A local energy with a node for a quartic single well

(a) A particle on the line has H = −d²/dx² + V with V = x⁴/4 − x³/2 + 2x (ħ²/2m = 1). E₀ < E₁ < … are its levels. Bound the excited level E₁.
(b) As in (a), with V = 4x⁴ − x³/2 + 2x.

Bounds are rounded outwards (lower ones down, upper ones up). Gaps and percentages come from the rounded numbers as printed.

(a) Let ξ = P exp(−∫W dx) have one node. States that vanish at ξ's node form a subspace of codimension one, on which Barta's argument works on each side, so E₁ ≥ inf U with U = Hξ/ξ = V + W′ − W² + (2WP′ − P″)/P. W is chosen to cancel the pole, and primes mean d/dx.

Take P = x + 1/3 and W = x + 1/3. Then
  2WP′ − P″ = 2x + 2/3 = 2(x + 1/3)
  V + W′ − W² = x⁴/4 − x³/2 − x² + 4x/3 + 8/9
  U = x⁴/4 − x³/2 − x² + 4x/3 + 26/9
  U − 7/6 = x⁴/4 − x³/2 − x² + 4x/3 + 31/18 = (1/4)(x² − x − 13/5)² + (1/20)(x + 1/3)² + 2/75 ≥ 0
so E₁ ≥ 7/6 > 1.16.

Take P = x + 1/2 and W = −3x²/10 + 4x/5 + 19/40. Then
  2WP′ − P″ = −3x²/5 + 8x/5 + 19/20 = (19/10 − 3x/5)(x + 1/2)
  V + W′ − W² = 4x⁴/25 − x³/50 − 71x²/200 + 16x/25 + 919/1600
  U = 4x⁴/25 − x³/50 − 71x²/200 + x/25 + 3959/1600
  U − 9/4 = (4/25)(x² − x/16 − 9/8)² + (7/1600)(x + 2)² + 7/1600 ≥ 0
so E₁ ≥ 9/4 = 2.25.

Upper bound. The eigenvalues of H on any two-dimensional subspace, its Ritz values, lie above E₀ and E₁ in turn. Take φ = e^(−5(x + 1/4)²/8) and the orthogonal χ = (x + 1/4)φ. Matrix elements are taken as (g, Hh) = ∫(g′h′ + Vgh). Averaging over the normalized φ², x is Gaussian with mean −1/4 and variance 2/5, so ⟨x⟩ = −1/4, ⟨x²⟩ = 37/80, ⟨x³⟩ = −101/320, ⟨x⁴⟩ = 4057/6400, ⟨x⁵⟩ = −3397/5120 and ⟨x⁶⟩ = 146809/102400. Then
  (φ, Hφ) = ⟨x⁴/4 − x³/2 + 25x²/16 + 89x/32 + 25/256⟩ = 4057/25600 + 101/640 + 185/256 − 89/128 + 25/256 = 11297/25600
  (φ, Hχ) = ⟨x⁵/4 − 7x⁴/16 + 23x³/16 + 203x²/64 − 117x/256 − 295/1024⟩ = −3397/20480 − 28399/102400 − 2323/5120 + 7511/5120 + 117/1024 − 295/1024 = 317/800
  (χ, Hχ) = ⟨x⁶/4 − 3x⁵/8 + 85x⁴/64 + 113x³/32 − 117x²/128 − 263x/256 + 3481/4096⟩ = 146809/409600 + 10191/40960 + 68969/81920 − 11413/10240 − 4329/10240 + 263/1024 + 3481/4096 = 13037/12800
  ‖χ‖² = ⟨x² + x/2 + 1/16⟩ = 37/80 − 1/8 + 1/16 = 2/5
The Ritz values solve (E − 11297/25600)(E − 13037/5120) = 100489/256000, so E₀ ≤ 38241/25600 − √((421/400)² + 100489/256000) < 0.27 and E₁ ≤ 38241/25600 + √((421/400)² + 100489/256000) < 2.72.

So 2.25 ≤ E₁ ≤ 2.72, a gap of 20% of the spacing E₁ − E₀ (2.39). Numerically (uncertified) E₁ ≈ 2.602. On the same scale the lower bounds 1.16 and 2.25 miss it by 60% and 15%, and the upper by 4.9%.

(b) Take P = x + 1/6 and W = 13x/6 + 13/36. Then
  2WP′ − P″ = 13x/3 + 13/18 = (13/3)(x + 1/6)
  V + W′ − W² = 4x⁴ − x³/2 − 169x²/36 + 47x/108 + 2639/1296
  U = 4x⁴ − x³/2 − 169x²/36 + 47x/108 + 8255/1296
  U − 243/50 = 4(x² − x/16 − 3/5)² + (259/2880)(x + 584/777)² + 701/37296 ≥ 0
so E₁ ≥ 243/50 = 4.86.

Upper bound. Take φ = e^(−3(x + 1/10)²/2) and the orthogonal χ = (x + 1/10)φ. Averaging over the normalized φ², x is Gaussian with mean −1/10 and variance 1/6, so ⟨x⟩ = −1/10, ⟨x²⟩ = 53/300, ⟨x³⟩ = −51/1000, ⟨x⁴⟩ = 2803/30000, ⟨x⁵⟩ = −13003/300000 and ⟨x⁶⟩ = 739759/9000000. Then
  (φ, Hφ) = ⟨4x⁴ − x³/2 + 9x² + 19x/5 + 9/100⟩ = 2803/7500 + 51/2000 + 159/100 − 19/50 + 9/100 = 50977/30000
  (φ, Hχ) = ⟨4x⁵ − x⁴/10 + 179x³/20 + 47x²/10 − 253x/100 − 291/1000⟩ = −13003/75000 − 2803/300000 − 9129/20000 + 2491/3000 + 253/1000 − 291/1000 = 919/6000
  (χ, Hχ) = ⟨4x⁶ + 3x⁵/10 + 447x⁴/50 + 1119x³/200 − 253x²/50 − 143x/125 + 9409/10000⟩ = 739759/2250000 − 13003/1000000 + 417647/500000 − 57069/200000 − 13409/15000 + 143/1250 + 9409/10000 = 184877/180000
  ‖χ‖² = ⟨x² + x/5 + 1/100⟩ = 53/300 − 1/50 + 1/100 = 1/6
The Ritz values solve (E − 50977/30000)(E − 184877/30000) = 844561/6000000, so E₀ ≤ 39309/10000 − √((1339/600)² + 844561/6000000) < 1.67 and E₁ ≤ 39309/10000 + √((1339/600)² + 844561/6000000) < 6.20.

So 4.86 ≤ E₁ ≤ 6.20, a gap of 30% of the spacing E₁ − E₀ (4.52). Numerically (uncertified) E₁ ≈ 6.053. On the same scale the lower bound misses it by 26%, and the upper by 3.3%.